Certified bond orders and spin densities of a seven-site cluster with 15 bonds in the Hubbard model

The seven sites have one orbital each, and the 15 bonds are 1–2–…–7, 1–4, 1–7, 2–4, 2–5, 2–6, 2–7, 3–6, 4–6 and 4–7. The Hamiltonian is H = −t Σ hᵢⱼ + U Σ nᵢ↑nᵢ↓, where hᵢⱼ = Σσ (c†ᵢσ cⱼσ + h.c.) hops along a bond. Here t = 1 and U = 8, so energies are in units of t.

Consider the lowest state of this finite lattice model with seven electrons and total spin S = Sᶻ = 1/2, or the equal mixture if there are several. We bound its expectation values of 12 local operators X, such as h₁₂, Sᶻ₇, n₃↑n₃↓ and S₁·S₂. A bond's order is ⟨hᵢⱼ⟩/2.

Bounds are rounded outwards (lower ones down, upper ones up, after a tiny safety margin that can shift even round values). Ratios and percentages come from the printed numbers.

The one-electron levels are −4.543, −0.773, 0, 0.472, 1, 1.642 and 2.202, so seven free electrons leave an open shell, with one in the orbital at 0.472. Site by site, the frontier orbital is (0.39, 0.21, 0.22, 0.21, 0.22, −0.53, −0.61) at 0.472. A Lanczos vector of spin 1/2 over 1225 determinants shows that the lowest doublet has ⟨H⟩ ≤ −2.9831, against −2.5664 for the best determinant found, a correlation energy of 0.4167. So that doublet's ⟨X⟩ lies between the least and greatest values over all moments that obey its ceiling on ⟨H⟩, make ⟨A†B⟩ a positive semidefinite matrix, and have ⟨A†Z⟩ = 0 for Z = Σnᵢ − 7 and the total Sᶻ − 1/2 and S⁺. They are also invariant under the four permutations of the sites that preserve H. A and B run over 1, cᵢσ, nᵢ, nᵢ↑nᵢ↓, cᵢ↑cᵢ↓ and the spins Sᵢ and the families below, together with adjoints, spin-rotated images and i ↔ j.

level | added | moments | ⟨H⟩ ≥ | room under the ceiling | room/correlation energy | seconds for all X
1 | nᵢ↓cᵢ↑ on the 7 sites | 233 | −4.6207 | 1.6376 | 393% | 2.3
2 | Sᶻᵢcⱼ↑ + S⁻ᵢcⱼ↓ on the 15 bonds; Sᶻᵢcₖ↑ + S⁻ᵢcₖ↓ on the 6 pairs i, k two bonds apart | 1071 | −3.1741 | 0.1910 | 46% | 38
3 | S⁺ᵢcⱼ↓ on the 15 bonds; Sᵢ×Sⱼ on the 15 bonds; c†ᵢσ cⱼσ′ and cᵢσ cⱼσ′ on the 15 bonds | 1988 | −3.1373 | 0.1542 | 37% | 750
4 | stationarity conditions, ⟨[H, A†B]⟩ = 0, true of any eigenstate, for A and B of the form cᵢ↑ or nᵢ↓cᵢ↑ | 2016 | −3.1318 | 0.1487 | 36% | 630

Each end of each interval on ⟨X⟩ has its own verified certificate.

X | free electrons | level 1 | level 2 | level 3 | level 4 | symmetry-averaged trial state
h₁₂ | 0.760 | [−0.45, 1.25] | [0.08, 0.84] | [0.113, 0.798] | [0.132, 0.706] | 0.562
h₁₇ | 1.065 | [−0.90, 1.81] | [−0.08, 1.23] | [−0.057, 1.164] | [−0.030, 0.962] | 0.099
h₂₃ | 0.617 | [−0.18, 0.93] | [0.20, 0.67] | [0.221, 0.643] | [0.252, 0.573] | 0.402
h₂₄ | 0.969 | [−0.99, 1.59] | [−0.19, 0.66] | [−0.138, 0.579] | [−0.091, 0.512] | 0.043
h₂₆ | 0.522 | [−0.51, 1.17] | [−0.03, 0.61] | [−0.014, 0.552] | [0.020, 0.511] | 0.093
h₁₂ − h₂₄ | −0.209 | [−1.52, 1.68] | [−0.36, 0.84] | [−0.265, 0.790] | [−0.204, 0.687] | 0.519
Sᶻ₆ | 0.141 | [−0.26, 0.51] | [−0.17, 0.47] | [−0.159, 0.442] | [−0.155, 0.437] | −0.145
Sᶻ₇ | 0.188 | [−0.26, 0.51] | [−0.16, 0.49] | [−0.157, 0.473] | [−0.154, 0.467] | 0.335
n₂↑n₂↓ | 0.058 | [0.00, 0.22] | [0.022, 0.116] | [0.025, 0.109] | [0.044, 0.084] | 0.057
n₃↑n₃↓ | 0.567 | [−0.01, 0.24] | [0.006, 0.080] | [0.007, 0.074] | [0.019, 0.056] | 0.025
S₁·S₂ | −0.051 | [−0.75, 0.75] | [−0.48, 0.19] | [−0.466, 0.163] | [−0.455, 0.160] | −0.438
S₂·S₄ | −0.087 | [−0.75, 0.75] | [−0.49, 0.23] | [−0.383, 0.225] | [−0.375, 0.215] | 0.205

Level 1 proves that the interaction lowers ⟨n₃↑n₃↓⟩. No level proves that ⟨h₁₂⟩ > ⟨h₂₄⟩, that the interaction lowers ⟨S₁·S₂⟩ or that the spin density on site 6 is negative, as in the trial state. Subtracting level 4's intervals of h₁₂ and h₂₄ would give [−0.380, 0.797], 1.32 times as wide as bounding the difference itself. Stationarity narrows the intervals by 1% for Sᶻ₇ up to 52% for n₂↑n₂↓.

A worse trial state raises the ceiling. At level 3 the interval for h₂₄ then grows like this:

ceiling raised by | room | interval | width/√room
0 | 0.1542 | [−0.138, 0.579] | 1.8
0.2 | 0.3542 | [−0.289, 0.949] | 2.1
0.5 | 0.6542 | [−0.484, 1.306] | 2.2
2 | 2.1542 | [−1.222, 1.896] | 2.1

From the first row to the third, the width goes as the room to the power 0.63.